Handy–Bessis bounds for the potential 1/r⁶ + 2/r³ + r⁴ (two dimensions, ℓ = 3)

A particle in two dimensions has H = ½p² + V(r), with V = 1/r⁶ + 2/r³ + r⁴ and ħ = m = 1. Its angular momentum is ℓ = 3. Bound the lowest level of this sector, E₀.

Bounds, including derived ones, are rounded outwards (lower ones down, upper ones up). Widths come from the printed numbers.

The reduced radial function u obeys −0.5u″ + Uu = Eu, with U = r⁻⁶ + 2r⁻³ + 4.375r⁻² + r⁴, and vanishes at the origin faster than any power. The lowest state has no node, so μₜ = ∫rᵗu dr are the moments of a positive measure. For a test function h, (H − E)h = R with
  R = −0.5h″ + (r⁴ + 4.375r⁻² + 2r⁻³ + r⁻⁶ − E)h.
At E = E₀, ∫Ru dr = 0. Taking h = rᵗ for any integer t gives
  μₜ₊₄ − Eμₜ − 0.125(2t + 5)(2t − 7)μₜ₋₂ + 2μₜ₋₃ + μₜ₋₆ = 0
With μ₀ = 1, in terms of E, μ₁, μ₋₁, μ₂, μ₋₂, μ₃, μ₋₃, μ₄, μ₋₄ and μ₅,
  μ₋₆ = E − 4.375μ₋₂ − 2μ₋₃ − μ₄
  μ₋₇ = Eμ₋₁ − μ₃ − 3.375μ₋₃ − 2μ₋₄
  μ₋₅ = Eμ₁ − 4.375μ₋₁ − 2μ₋₂ − μ₅
  μ₋₈ = −2Eμ₁ + 8.75μ₋₁ − μ₂ + 4μ₋₂ + Eμ₋₂ − 1.375μ₋₄ + 2μ₅

Their Hankel matrix must be positive, also when weighted by r. Where that fails, some h has R > 0, which the integral above forbids at E₀. At E = 7.8,
  h = r² − 7r + 15.66 − 11.8r⁻¹ + 3r⁻²
  h″ = 2 − 23.6r⁻³ + 18r⁻⁴
  R = r⁶ − 7r⁵ + 15.66r⁴ − 11.8r³ − 4.8r² + 54.6r − 118.773 + 63.415r⁻¹ + 31.1125r⁻² − 8.505r⁻³ − 18.475r⁻⁴ − r⁻⁵ + 15.66r⁻⁶ − 11.8r⁻⁷ + 3r⁻⁸
R is positive for r > 0, with minimum 0.037 at r ≈ 1.32. As h > 0 too, the local energy E + R/h exceeds E, and E₀ > 7.8 (Barta).
At E = 9,
  h = r³ − 6r² + 13.5r − 14.43 + 8.16r⁻¹ − 2.4r⁻² + 0.3r⁻³
  h″ = 6r − 12 + 16.32r⁻³ − 14.4r⁻⁴ + 3.6r⁻⁵
  R = r⁷ − 6r⁶ + 13.5r⁵ − 14.43r⁴ − 0.84r³ + 51.6r² − 119.825r + 111.62 − 26.3775r⁻¹ − 14.53125r⁻² − 3.02r⁻³ + 7.02r⁻⁴ + 8.2125r⁻⁵ − 13.83r⁻⁶ + 8.16r⁻⁷ − 2.4r⁻⁸ + 0.3r⁻⁹
R is positive for r > 0, with minimum 0.0064 at r ≈ 1.31. Also h > 0, so E₀ > 9.
At E = 10.8,
  h = r⁴ − 9.4r³ + 35.9r² − 72.13r + 83.446 − 57.77r⁻¹ + 23.68r⁻² − 5.3r⁻³ + 0.5r⁻⁴
  h″ = 12r² − 56.4r + 71.8 − 115.54r⁻³ + 142.08r⁻⁴ − 63.6r⁻⁵ + 10r⁻⁶
  R = r⁸ − 9.4r⁷ + 35.9r⁶ − 72.13r⁵ + 72.646r⁴ + 43.75r³ − 365.665r² + 762.779r − 798.3543 + 380.14725r⁻¹ − 33.92775r⁻² + 19.75825r⁻³ − 52.48r⁻⁴ − 16.1575r⁻⁵ + 70.0335r⁻⁶ − 56.77r⁻⁷ + 23.68r⁻⁸ − 5.3r⁻⁹ + 0.5r⁻¹⁰
R is positive for r > 0, with minimum 0.0046 at r ≈ 1.06. Here h changes sign at r ≈ 0.642 and 2.10. Kept only where h < 0, so that hR < 0, the test function is a trial state of energy below E, so E₀ < 10.8.
The table has the best bounds found as more moments are used, each with an exactly checked h. Diagonalization guides the search for E. The interval's width is relative to the first excitation energy in this sector, E₁ − E₀ ≈ 7.57.

moments | matrix size | E₀ | width | seconds
r⁻⁶ to r⁴ | 6 | ≥ 6.5 | — | 0.02
r⁻⁷ to r⁵ | 7 | ≥ 6.5 | — | 0.03
r⁻⁸ to r⁶ | 8 | ≥ 7.9 | — | 0.05
r⁻⁹ to r⁷ | 9 | [9.3, 17.1] | 1.0 | 0.05
r⁻¹¹ to r⁹ | 11 | [9.91, 10.55] | 0.085 | 0.06
r⁻¹³ to r¹¹ | 13 | [10.08, 10.172] | 0.012 | 0.1
r⁻¹⁵ to r¹³ | 15 | [10.1511, 10.163] | 0.0016 | 0.2
r⁻¹⁷ to r¹⁵ | 17 | [10.1535, 10.1550] | 2.0×10⁻⁴ | 0.2
r⁻²¹ to r¹⁹ | 21 | [10.1542249, 10.154245] | 2.7×10⁻⁶ | 0.5

With moments from r⁻¹¹ to r⁹: without the matrix weighted by r, only E₀ ≥ 6.1 is found.

Let E* be the lowest level for ℓ = 4. With test functions h,
  R = −0.5h″ + (r⁴ + 7.875r⁻² + 2r⁻³ + r⁻⁶ − E)h
  μₜ₊₄ − Eμₜ − 0.125(2t + 7)(2t − 9)μₜ₋₂ + 2μₜ₋₃ + μₜ₋₆ = 0
  μ₋₆ = E − 7.875μ₋₂ − 2μ₋₃ − μ₄
  μ₋₇ = Eμ₋₁ − μ₃ − 6.875μ₋₃ − 2μ₋₄
  μ₋₅ = Eμ₁ − 7.875μ₋₁ − 2μ₋₂ − μ₅
At E = 9.8,
  h = r² − 7r + 16.25 − 13.6r⁻¹ + 4r⁻²
  h″ = 2 − 27.2r⁻³ + 24r⁻⁴
  R = r⁶ − 7r⁵ + 16.25r⁴ − 13.6r³ − 5.8r² + 68.6r − 152.375 + 80.155r⁻¹ + 74.76875r⁻² − 61r⁻³ − 6.7r⁻⁴ + r⁻⁵ + 16.25r⁻⁶ − 13.6r⁻⁷ + 4r⁻⁸
R is positive for r > 0, with minimum 0.028 at r ≈ 1.38. Also h > 0, so E* > 9.8.
Moments from r⁻²¹ to r¹⁹ put E* in [12.277242, 12.277274], and E* − E₀ in [2.1229970, 2.1230491].